Four spin-polarized electrons on Haldane's sphere at 2l = 9 with V₁, V₃ and V₅ repulsion

N = 4 spin-polarized electrons share the 10 orbitals of one Landau level on a sphere, a finite shell with l = 9/2. That is the value 2l = 3 N − 3 of Laughlin's ν = 1/3 state. With n_m the number of pairs of angular momentum 2l − m (m odd), and Haldane's pseudopotentials V_m as coefficients,
H = n₁ + 0.5 n₃ + 0.25 n₅.
Bound the ground-state energy E.

After allowing for any numerical error, bounds are rounded outwards (lower ones down, upper ones up), and the certificate's constant down. Gaps come from the printed numbers, and the shares of the excess are rounded to sum to 100%.

The 5 numbers n_m ≥ 0 sum to 6. Spread evenly over the pair states they give 3.4333, the mean energy of all 210 states. The occupations 1100000011 of the L_z orbitals give E ≤ 2.7635. An unrestricted determinant (80 ms) gives E ≤ 2.6798. The best vector in 18 occupation states (10 ms) gives E ≤ 2.3319. Gaps to the best upper bound are given as shares of the 1.1014 gained below that mean.

Minimizing ⟨H⟩ over mean n_m, under conditions that every state obeys, bounds E from below. The rank-k density multipole has the square G_k = 4 + 2 Σ R_k(m) n_m ≥ 0, where the 6j symbol in R_k(m) = 10(−1)^m{9/2 9/2 9−m; 9/2 9/2 k} makes it a polynomial in x = (9 − m)(10 − m)/49.5 − 1: R₁ = x, R₂ = (99 x² + 2 x − 33)/64.
With G₁ alone, the minimum 2.2500 has n₃ = 4.5 and n₇ = 1.5, where R₁ ≈ −0.152, −0.879 and G₁ = 0. Dually, with rounded multipliers, every V_m ≥ 0.6041 + 0.6875 R₁, and Σ R_k n_m ≥ −2, so E ≥ 6·0.6041 − 2·0.6875 ≥ 2.2496.
With G₁, …, G₆ alone, the minimum 2.2857 has n₃ ≈ 4.57, n₇ ≈ 0.999 and n₉ ≈ 0.429, where R₆ ≈ −0.425, −0.485, 1.000 and G₁ = G₆ = 0. Dually, again with rounded multipliers, every V_m ≥ 0.6271 + 0.6829 R₁ + 0.0558 R₆, so E ≥ 6·0.6271 − 2·0.7387 ≥ 2.2852.
Each row gives the bound, and the multipole that its minimum violates most, both from unrounded n_m.
conditions | E ≥ | gap | worst multipole | time
G_k, k ≤ 1 | 2.2500 | 7.4% | G₆ = −1.3 | <1 ms
G_k, k ≤ 2 | 2.2500 | 7.4% | G₆ = −1.3 | <1 ms
G_k, k ≤ 3 | 2.2500 | 7.4% | G₆ = −1.3 | <1 ms
G_k, k ≤ 4 | 2.2500 | 7.4% | G₆ = −1.3 | <1 ms
G_k, k ≤ 5 | 2.2500 | 7.4% | G₆ = −1.3 | <1 ms
G_k, k ≤ 6 | 2.2857 | 4.2% | all ≥ 0 | <1 ms

A rounded certificate for the full linear program subtracts
0.3415 G₁ + 0.0279 G₆
from H, leaving the constant −1.47760 and pair energies ≥ 0.62720. So E ≥ 6·0.62720 − 1.47760 ≥ 2.2856. The best trial state's excess of 0.0463 over that sits, by unrounded values, in G₆ (80%), n₅ (15%) and n₁ (5%). The unrounded certificate, which isn't printed, proves the stronger 2.2857.

For cubic O, O†O + OO† has no three-body part, so it constrains the n_m too. Its positivity for O = a†a†a† (T1: 9 blocks up to 2×2, 20 ms) gives 2.2892 (gap 3.9%). Adding O = a†a†a (T2: 13 blocks up to 5×5, 40 ms) gives 2.3280 (gap 0.35%). In all, 2.3280 ≤ E ≤ 2.3319, with the lower bound from the run with T2, whose own certificate isn't printed.

The mean n_m at each optimum, and the structure factor from all the unrounded n_m (uncertified):
m | x | spread evenly | linear program | + T1, T2 | best trial
1 | 0.45 | 2.27 | 0 | 0.04 | 0.03
3 | −0.15 | 1.73 | 4.57 | 4.19 | 4.20
5 | −0.60 | 1.20 | 0 | 0.76 | 0.78
7 | −0.88 | 0.67 | 1.00 | 0.62 | 0.55
9 | −1.00 | 0.13 | 0.43 | 0.39 | 0.42
G_k/4 for k = 1, …, 9, linear program: 0, 0.43, 1.04, 2.10, 0.65, 0, 0.37, 0.92, 0.49.
+ T1, T2: 0.00, 0.38, 1.23, 1.84, 0.64, 0.30, 0.25, 0.79, 0.57.
Best trial: 0.00, 0.38, 1.23, 1.85, 0.62, 0.33, 0.22, 0.81, 0.57.

With the same H and other fluxes:
2l | E ≥ | E ≤
7 | 3.1250 | 3.1251
8 | 2.7122 | 2.8246
9 | 2.3280 | 2.3319
10 | 1.9742 | 2.0888
The cusp E(8) + E(10) − 2E(9) lies between 0.0226 and 0.2574, so it is positive.